Building a superpotential for a string-breaking potential for charmonium, one function at a time

In the continuum in three dimensions, H = −0.625∇² + V(r), in GeV and GeV⁻¹, for two quarks of mass 1.6, with V(r) = −0.5/r + (1 − e^(−0.2r)). Bound the lowest level E with ℓ = 2 and with ℓ = 4 by factorizing H. Errors are relative to the binding energy below V(∞) = 1.

Bounds are rounded outwards (lower ones down, upper ones up). Errors come from the printed numbers, unless stated otherwise.

For ℓ = 2 and any φ(r), let A = d/dr − 3/r + φ. On reduced radial functions H = 0.625A†A + L, where L = V + 0.625(φ′ + 6φ/r − φ²), so E ≥ inf L (Barta), as A†A ≥ 0. If the solution of Au = 0 has a finite norm and energy, it gives the upper bound ⟨L⟩. Maximizing inf L is a convex problem. Of 27 candidate terms, each step adds the one that does best and can be rounded and proved in interval arithmetic, with near ties going to the shorter formula. A few of the others, picked by rank, are compared with it, using unrounded and uncertified optima. The tables give each step's bounds, L at a few radii, and the time to round and prove the lower bound. Errors are measured from the middle of the node count's interval.

1. Alone, a constant leaves an error of 12%. Using 1/(20 + r) instead would make it 1.6 times as large, and using e^(−0.05r) instead would make it 1.8 times as large. With φ = 0.6, L = 1.75/r + 0.775 − e^(−0.2r) ≥ 0.756, tightest at r ≈ 4.8. Here u = r³ exp(−0.6r).
2. Adding r e^(−0.1r) removes 96% of the error. That gain would be 98% as large with r/(100 + r²), 30% with r/√(4 + r²) and under 1% with 1/r. With φ = 0.19 + 0.1294r e^(−0.1r), L = 0.2125/r + 0.9774375 + 0.566125e^(−0.1r) − 0.03882r e^(−0.1r) − e^(−0.2r) − 0.010465225r²e^(−0.2r) ≥ 0.78088, tightest at r ≈ 3.0 and 6.7. Here u = r³ exp(−0.19r + 12.94e^(−0.1r) + 1.294r e^(−0.1r)).
3. Adding r e^(−0.01r²) removes 55% of the error. That gain would be 81% as large with 1/(5 + r), 37% with r e^(−0.05r) and under 1% with 1/r. With φ = 0.19 + 0.15r e^(−0.1r) − 0.01563r e^(−0.01r²), φ′ = 0.015(10 − r)e^(−0.1r) + 0.0003126(r² − 50)e^(−0.01r²) and L ≥ 0.78142, tightest at r ≈ 3.9 and 8.0.
4. Adding e^(−0.5r) removes 87% of the error. That gain would be 96% as large with r e^(−0.2r). With φ = 0.224 + 0.145r e^(−0.1r) − 0.019038r e^(−0.01r²) − 0.0785e^(−0.5r), φ′ = 0.0145(10 − r)e^(−0.1r) + 0.00038076(r² − 50)e^(−0.01r²) + 0.03925e^(−0.5r) and L ≥ 0.781805, tightest at r ≈ 2.6, 4.9 and 8.9.
5. Adding e^(−0.2r) removes 69% of the error. That gain would be 57% as large with 1/(10 + r). With φ = 0.59 + 0.0375r e^(−0.1r) + 0.00046r e^(−0.01r²) − 0.1556e^(−0.5r) − 0.29776e^(−0.2r), φ′ = 0.00375(10 − r)e^(−0.1r) + 0.0000092(50 − r²)e^(−0.01r²) + 0.0778e^(−0.5r) + 0.059552e^(−0.2r) and L ≥ 0.781844, tightest at r ≈ 4.4 and 8.0.

A validated node count gives 0.781861879 < E < 0.781861880.
step | lower | error | upper | error | L(2) | L(3.8) | L(5.5) | L(7.7) | L(10) | time
1 | 0.756 | 12% | 0.7851 | 1.5% | 0.980 | 0.768 | 0.760 | 0.788 | 0.815 | 8 ms
2 | 0.78088 | 0.45% | 0.781907 | 0.021% | 0.78524 | 0.78129 | 0.78127 | 0.78136 | 0.78718 | 30 ms
3 | 0.78142 | 0.20% | 0.7818674 | 0.0025% | 0.79011 | 0.78143 | 0.78163 | 0.78144 | 0.78219 | 50 ms
4 | 0.781805 | 0.026% | 0.78186283 | 0.00044% | 0.781994 | 0.781828 | 0.781815 | 0.781844 | 0.781920 | 0.1 s
5 | 0.781844 | 0.0082% | 0.781861921 | 0.000019% | 0.781857 | 0.781849 | 0.781853 | 0.781846 | 0.781938 | 0.2 s

Refitting without one term multiplies the final unrounded error by 4.8 (a constant), 78 (r e^(−0.1r)), 1.0 (r e^(−0.01r²)), 5.8 (e^(−0.5r)) and 3.2 (e^(−0.2r)). At step 5 the dual optimum (uncertified), the lowest-energy distribution that these terms can't rule out, puts probabilities 0.03, 0.59 and 0.38 at r ≈ 1.84, 4.41 and 8.06. Its ⟨r⟩ ≈ 5.72 and ⟨V⟩ ≈ 0.561 compare with the true 5.71 and 0.560.

For ℓ = 4, L = V + 0.625(φ′ + 10φ/r − φ²).

1. Alone, 1/(50 + r) leaves an error of 20%. Using e^(−0.02r) instead would make it 1.2 times as large, and using 1/√r instead would make it 3.2 times as large. With φ = 30/(50 + r), L = −0.5/r + 1 − e^(−0.2r) + 187.5/(r(50 + r)) − 581.25/(50 + r)² ≥ 0.9652, tightest at r ≈ 9.2. Here u = r⁵ (50 + r)⁻³⁰.
2. Adding r e^(−0.04r²) removes 68% of the error. That gain would be 81% as large with r e^(−0.5r). With φ = 29.37/(50 + r) − 0.045r e^(−0.04r²), L = −0.5/r + 1 − e^(−0.2r) − 0.309375e^(−0.04r²) + 0.00225r²e^(−0.04r²) + 183.5625/(r(50 + r)) − 0.001265625r²e^(−0.08r²) + 1.6520625r e^(−0.04r²)/(50 + r) − 557.4793125/(50 + r)² ≥ 0.9692, tightest at r ≈ 6.1, 9.9 and 38. Here u = r⁵ (50 + r)^(−29.37) exp(−0.5625e^(−0.04r²)).
3. Adding r e^(−0.0025r²) removes 77% of the error. That gain would be 17% as large with e^(−0.02r). With φ = 25.7/(50 + r) − 0.0286r e^(−0.04r²) + 0.00833r e^(−0.0025r²), φ′ = −25.7/(50 + r)² + 0.001144(2r² − 25)e^(−0.04r²) + 0.00004165(200 − r²)e^(−0.0025r²) and L ≥ 0.97064, tightest at r ≈ 6.6, 11 and 20.

A validated node count gives 0.9710822 < E < 0.9710823.
step | lower | error | upper | error | L(5) | L(8) | L(11) | L(15) | L(20) | time
1 | 0.9652 | 20% | 0.97187 | 2.7% | 1.0218 | 0.9669 | 0.9670 | 0.9716 | 0.9720 | 20 ms
2 | 0.9692 | 6.5% | 0.971149 | 0.23% | 0.9732 | 0.9698 | 0.9695 | 0.9733 | 0.9740 | 50 ms
3 | 0.97064 | 1.5% | 0.971102 | 0.068% | 0.97620 | 0.97093 | 0.97066 | 0.97110 | 0.97065 | 80 ms

At step 3 the dual optimum (uncertified), the lowest-energy distribution that these terms can't rule out, puts probabilities 0.180, 0.546 and 0.274 at r ≈ 6.49, 10.6 and 20.2. Its ⟨r⟩ ≈ 12.5 and ⟨V⟩ ≈ 0.834 compare with the true 11.7 and 0.832.

These factorizations alone put the excitation energy between 0.18877 and 0.18926.